Exact dimer ground states of a spin-(1, 1, ½) chain with one dimer and a lone spin per cell

Each cell n ∈ ℤ has spins aₙ, bₙ and cₙ of lengths 1, 1 and ½ (ħ = 1), in that order. With Tₙ = aₙ + bₙ,

H = D + λV, D = Σₙ 0.5 Tₙ², V = Σₙ [bₙ·Tₙ₊₁ + cₙ·Tₙ₊₁ + cₙ·Tₙ].

Singlets on these dimers have energy 0. Bracket the range −λ₋ ≤ λ ≤ λ₊ in which no state is lower.

Bounds are rounded outwards (lower ones down, upper ones up), but values after ≈ are rounded to the nearest. Percentages come from the printed bounds.

If C is a spin, or a sum of spins, outside a dimer of total spin T, and has length at most ℓ, then −r T²/2 ≤ C·T ≤ ℓ T²/2, with r = 1 for ℓ = ½ and ℓ + 1 otherwise, the triplet being the worst case. H ≥ 0 as long as each dimer's term in D pays for its terms in λV.

For λ > 0, the terms of V, grouped by dimer, obey (bₙ₋₁ + cₙ₋₁ + cₙ)·Tₙ ≥ −3 Tₙ²/2, so λ₊ ≥ 1/3.

Any state with ⟨λV⟩ < 0 wins once |λ| > ⟨D⟩/|⟨V⟩|. Trial states that gained little or nothing are left out. As a product state that repeats every two cells, couple b₁ + c₁ (spin 3/2) with a₁ to total spin ½, pointing up, so that ⟨a₁·b₁⟩ = −5/3, ⟨a₁·c₁⟩ = −5/6, ⟨bᶻ₁⟩ = 5/9, ⟨cᶻ₁⟩ = 5/18 and ⟨aᶻ₁⟩ = −1/3; likewise b₂ + c₂ with a₂, pointing down. Per cell this has ⟨D⟩ = 1/3 and ⟨V⟩ = −14/27, so λ₊ ≤ 9/14 ≈ 0.6429. The best state of a finite run, with singlets and unpolarized lone spins elsewhere, gives λ₊ ≤ 1/2 on c₁…c₂ (total spin 0), 0.4033 on a₁…c₂ (0), 0.3990 on c₁…c₃ (½) and 0.3919 on a₁…c₃ (½). Matrix-product states of bond dimension χ give λ₊ ≤ 0.37909/0.97204 ≤ 0.39 (χ = 16) and 0.36130/0.92771 ≤ 0.3895 (χ = 32). Sharing each term among its copies in a cluster, equally or optimally, gives these lower bounds on λ₊:

best cluster tried of each length | equal shares | optimized | short of 0.3895 by | time
b₁…c₂ | 0.333 | 0.333 | 15% | 0.03 s
b₁…a₃ | 0.333 | 0.333 | 15% | 0.03 s
b₁…b₃ | 0.259 | 0.370 | 5.0% | 0.1 s
b₁…c₃ | 0.333 | 0.371 | 4.7% | 0.3 s
a₁…c₃ | 0.293 | 0.371 | 4.7% | 3 s

So 0.371 ≤ λ₊ ≤ 0.3895. The lower bound comes from the row b₁…c₃, and the upper from the state with χ = 32, by separate certificates that are not printed.

For λ < 0, the terms of −V, grouped by dimer, obey −(bₙ₋₁ + cₙ₋₁ + cₙ)·Tₙ ≥ −2 Tₙ²/2, so λ₋ ≥ 1/2. H is also the sum of the translates of

0.15 T₁² + 0.35 T₂² + λ[b₁·T₂ + c₁·T₂ + c₁·T₁],

which on a₁…b₂ first turns negative at |λ| = 0.5484 for total spin 3/2, 0.5517 for 5/2, 0.6400 for 7/2 and 0.7500 for 9/2 (and no sooner for any other), so λ₋ ≥ 0.548.

As a product state that repeats every cell, point a₁, b₁, c₁ up. Per cell this has ⟨D⟩ = 3 and ⟨V⟩ = 4, so λ₋ ≤ 3/4. Finite runs give λ₋ ≤ 0.6592 on a₁…c₂ (total spin 2), 0.6303 on c₁…c₃ (5/2) and 0.5986 on a₁…c₃ (5/2). Matrix-product states give λ₋ ≤ 1.1639/1.9632 ≤ 0.5929 (χ = 4), 0.7110/1.2356 ≤ 0.5755 (χ = 8) and 0.6779/1.1818 ≤ 0.5737 (χ = 16). The shares printed above for a₁…b₂ are rounded, so its optimized bound below is higher. Clusters give these lower bounds on λ₋:

best cluster tried of each length | equal shares | optimized | short of 0.5737 by | time
a₁…b₂ | 0.447 | 0.551 | 4.0% | 0.03 s
c₁…b₃ | 0.499 | 0.551 | 4.0% | 0.05 s
b₁…b₃ | 0.3999 | 0.552 | 3.8% | 0.1 s
a₁…b₃ | 0.439 | 0.561 | 2.2% | 0.5 s
a₁…c₃ | 0.436 | 0.561 | 2.2% | 3 s

So 0.561 ≤ λ₋ ≤ 0.5737. The lower bound comes from the row a₁…b₃, and the upper from the state with χ = 16, by separate certificates that are not printed.